Ising triangular-lattice fragment of six spins with a mode that stretches two bonds

With Pauli matrices X, Y, Z, and no cut-off on the quanta, whose energy is the unit,
H = h + a†a + gV(a + a†), g = 0.4,
h = X₁ + X₂ + X₃ + X₄ + X₅ + X₆ + Z₁Z₂ + Z₁Z₃ + Z₂Z₃ + Z₃Z₄ + Z₄Z₅ + Z₄Z₆ + Z₅Z₆,
V = Z₂Z₃ + Z₄Z₅.
Enclose the lowest energy E.

Bounds are rounded outwards (lower ones down, upper ones up). Gaps come from the printed numbers.

h has the lowest level −7.2017. With |A|² = A†A, dropping |a + gV|² leaves h − 0.16V² ≥ −7.564, where
V² = 2 + 2Z₂Z₃Z₄Z₅.
The bound ignores the commutators
C = [h, V] = −2i(Y₂Z₃ + Z₂Y₃ + Y₄Z₅ + Z₄Y₅),
D = [V, C] = −4(X₂ + X₃ + X₄ + X₅),
C†C = 16 + 8(X₂X₃ + X₄X₅) + 8(Y₂Z₃Y₄Z₅ + Y₂Z₃Z₄Y₅ + Z₂Y₃Y₄Z₅ + Z₂Y₃Z₄Y₅).

Eigenstates have ⟨[H, Va]⟩ = ⟨(C − V)a − gV²⟩ = 0. Adding cg times this and its adjoint turns the square into |a + g(1 − c)V − gcC|², and leaves h − g²[(1 + c²)V² − c(1 − c)D + c²C†C]. Its lowest level, a lower bound on E for any c, is at least −7.476 at c = 0.05, −7.421 at 0.1, −7.402 at 0.15, −7.417 at 0.2 and −7.469 at 0.25 (near the best of eleven values tried, 30 ms in all). For c = 0.15 the operator is
h − 0.1636V² + 0.0204D − 0.0036C†C = −0.3848 + X₁ + X₆ + 0.9184(X₂ + X₃ + X₄ + X₅) + Z₁Z₂ + Z₁Z₃ + Z₂Z₃ + Z₃Z₄ + Z₄Z₅ + Z₄Z₆ + Z₅Z₆ − 0.0288(X₂X₃ + X₄X₅) − 0.0288(Y₂Z₃Y₄Z₅ + Y₂Z₃Z₄Y₅ + Z₂Y₃Y₄Z₅ + Z₂Y₃Z₄Y₅) − 0.3272Z₂Z₃Z₄Z₅.

The adiabatic bound works with the coordinate q = (a + a†)/2 instead. The zero-point energy of an oscillator of frequency κ gives a†a ≥ (1 − κ²)q² − (1 − κ)/2, and what is left can be minimized at each q. The lowest level of h + 0.8qV is concave in q, so it lies above its chords, and its slope is at most 1.6 in size. At q = −1, −0.8, …, 1 it is at least −7.176, −7.115, −7.088, −7.093, −7.132, −7.202, −7.302, −7.429, −7.58, −7.754, −7.947. With κ = 0.6 the worst piece is −7.058 − 0.87q + 0.64q² − 0.2, at q ≈ 0.680, so E ≥ −7.554. A finer and wider grid gives −7.552 at κ = 0.6, and a coherent state at q = 0.35 gives E ≤ −7.271.

Ritz gives −7.314 with 1 quantum, −7.3354 with 2 and −7.339255 with 4. From below, E ≥ x if every 64×64 pivot Fₙ = h + n − x − (n + 1)g²VFₙ₊₁⁻¹V is positive, where a completed square shows Fₙ ≥ n/2 for large n. With that and Ritz at 16 quanta, E is in [−7.3393008, −7.3393007] (0.1 s). Relative to the shift from h's level (≈ 0.138) the gaps are 163% (square), 45% (commutator) and 154% (adiabatic).

uncertified means | h | V² | D | C†C
lowest level at c = 0 | −7.18 | 2.38 | 13.22 | 26.43
at c = 0.15 | −7.18 | 2.39 | 12.93 | 26.78
Ritz state, with ⟨a†a⟩ ≈ 0.11 | −7.12 | 2.36 | 12.72 | 28.19

As g varies, with the lower bounds on the left:
g | square | commutator (c) | adiabatic (κ) | E | coherent state
0.1 | −7.224 | −7.213 (0.15) | −7.262 (0.93) | [−7.209, −7.208] | −7.204
0.2 | −7.289 | −7.248 (0.15) | −7.338 (0.85) | [−7.232, −7.231] | −7.214
0.3 | −7.401 | −7.309 (0.15) | −7.433 (0.75) | [−7.273, −7.272] | −7.233
0.4 | −7.564 | −7.402 (0.15) | −7.552 (0.6) | [−7.340, −7.339] | −7.271
0.6 | −8.067 | −7.732 (0.15) | −7.937 (0.3) | [−7.615, −7.614] | −7.515
0.8 | −8.856 | −8.421 (0.1) | −8.707 (0.1) | [−8.292, −8.291] | −8.236